Bounds along a uniform stretch of CH₂⁶⁺ (line)

Two electrons move in the continuum around fixed nuclei: C, H(1) and H(2) lie on a line in that order, with spacing R. In atomic units Ĥ = h₁ + h₂ + 1/r₁₂ + 10/R, with h = −∇²/2 − 6/r_C − 1/r_H(1) − 1/r_H(2), and the last term of Ĥ is the Coulomb energy among the centres. A third electron is also added, with its own h and repulsions. The point group is C∞v, of whose rotations about the z axis only multiples of 45° are used to sort the states. Enclose the lowest singlet, triplet, doublet and quartet at R = 0.6, 1 and 1.5, and the two-electron levels between those sizes.

Bounds are rounded outwards (lower ones down, upper ones up), with a²L rounded down and the tangents' coefficients up. Gaps come from the printed numbers.

Certified lower bounds on the lowest few levels of h are:

R | 1σ | 2σ | 1π | 3σ
0.6 | −20.521 | −7.931 | −6.469 | −5.974
1 | −19.505 | −6.776 | −5.863 | −5.552
1.5 | −19.007 | −5.904 | −5.458 | −5.279

The electrons' repulsion is positive, so filling those levels gives a lower bound, called bare. Bazley's bound restores part of the repulsion, by the Cauchy–Schwarz inequality 1/r₁₂ ≥ (Q r₁₂ Q)⁻¹ on a set Q of orbital pairs. Correlated Gaussians give the upper bound. If that lies below Bazley's bound ρ on the next level of the same symmetry (or a later one, if several are treated together), their residual, weighted by the inverse kinetic energy, gives a third lower bound (Temple and Lehmann). The lowest singlet has no node and so is totally symmetric, while for other spins the lower bounds are taken over every symmetry and Gaussians are tried in the likeliest. The leading configurations' weights are uncertified. These first tables omit the Coulomb energy among the centres, and give in brackets the gap to the upper bound as a share of the trial function's mean electron repulsion W.

R | lowest singlet found | W | bare | Bazley | ρ | best enclosure
0.6 | ¹Σ⁺ (1σ)² 99% | 3.434 | −41.042 | −37.690 (7.1%) | −26.946 | [−37.4475112, −37.4474867] (0.00071%)
1 | ¹Σ⁺ (1σ)² 99% | 3.437 | −39.010 | −35.657 (7.1%) | −24.991 | [−35.4141285, −35.4141130] (0.00045%)
1.5 | ¹Σ⁺ (1σ)² 99% | 3.438 | −38.014 | −34.657 (7.3%) | −23.691 | [−34.4077560, −34.4077094] (0.0014%)

R | lowest triplet found | W | bare | Bazley | ρ | best enclosure
0.6 | ³Σ⁺ 1σ 2σ 98% | 1.272 | −28.452 | −27.138 (1.1%) | −25.29 | [−27.124191, −27.123778] (0.032%)
1 | ³Σ⁺ 1σ 2σ 97% | 1.110 | −26.281 | −25.117 (0.91%) | −23.873 | [−25.107597, −25.106852] (0.067%)
1.5 | ³Σ⁺ 1σ 2σ 95% | 1.035 | −24.911 | −23.804 (1.4%) | −23.106 | [−23.79057, −23.78937] (0.12%)

R | lowest doublet found | W | bare | Bazley | ρ | best enclosure
0.6 | ²Σ⁺ | 5.832 | −48.973 | −43.011 (4.7%) | −41.3 | [−42.7592, −42.7349] (0.42%)
1 | ²Σ⁺ | 5.442 | −45.786 | −40.174 (4.9%) | −38.91 | [−39.9331, −39.9099] (0.43%)
1.5 | ²Σ⁺ | 5.224 | −43.918 | −38.456 (5.1%) | −37.66 | [−38.2270, −38.1883] (0.74%)

R | lowest quartet found | W | bare | Bazley | ρ | best enclosure
0.6 | ⁴Π | 3.380 | −34.921 | −31.329 (1.2%) | −29.612 | [−31.329, −31.290] (1.2%)
1 | ⁴Π | 3.026 | −32.144 | −28.881 (1.0%) | −27.684 | [−28.881, −28.850] (1.0%)
1.5 | ⁴Σ⁺ | 2.679 | −30.369 | −27.266 (1.0%) | −26.366 | [−27.266, −27.2389] (1.0%)

R | triplet − singlet with Bazley's bounds | with the best
0.6 | [10.3094867, 10.566222] | [10.3232957, 10.3237332]
1 | [10.2971130, 10.550148] | [10.3065160, 10.3072765]
1.5 | [10.6037094, 10.86763] | [10.6171394, 10.6183860]

Scaling lengths by R turns R²Ĥ into a kinetic energy plus R times a fixed potential, so for the total energy R²E is concave. At each size a, adding the centres' unrounded energy gives totals L ≤ E ≤ U. Chords of a²L bound R²E from below, and the trial function, of kinetic energy T, gives the tangent a²T + a(U − T)R from above. U is raised by 0.0001, which covers the rounding of T for R ≥ a/2.

a | singlet [L, U] | T | a²L | tangent | halfway to the next size
0.6 | [−20.7809, −20.7807] | 32.3692 | −7.4812 | 11.6530 − 31.8899R | E(0.8) ∈ [−25.7, −21.6]
1 | [−25.4142, −25.4140] | 32.3823 | −25.4142 | 32.3823 − 57.7963R | E(1.25) ∈ [−28.2, −25.5]
1.5 | [−27.7411, −27.7409] | 32.4016 | −62.4175 | 72.9036 − 90.2137R | —

a | triplet [L, U] | T | a²L | tangent | halfway to the next size
0.6 | [−10.4576, −10.4570] | 22.8947 | −3.7648 | 8.2421 − 20.0110R | E(0.8) ∈ [−14.8, −12.1]
1 | [−15.1076, −15.1067] | 21.4971 | −15.1076 | 21.4971 − 36.6038R | E(1.25) ∈ [−17.2, −15.5]
1.5 | [−17.1240, −17.1226] | 20.9596 | −38.5290 | 47.1591 − 57.1233R | —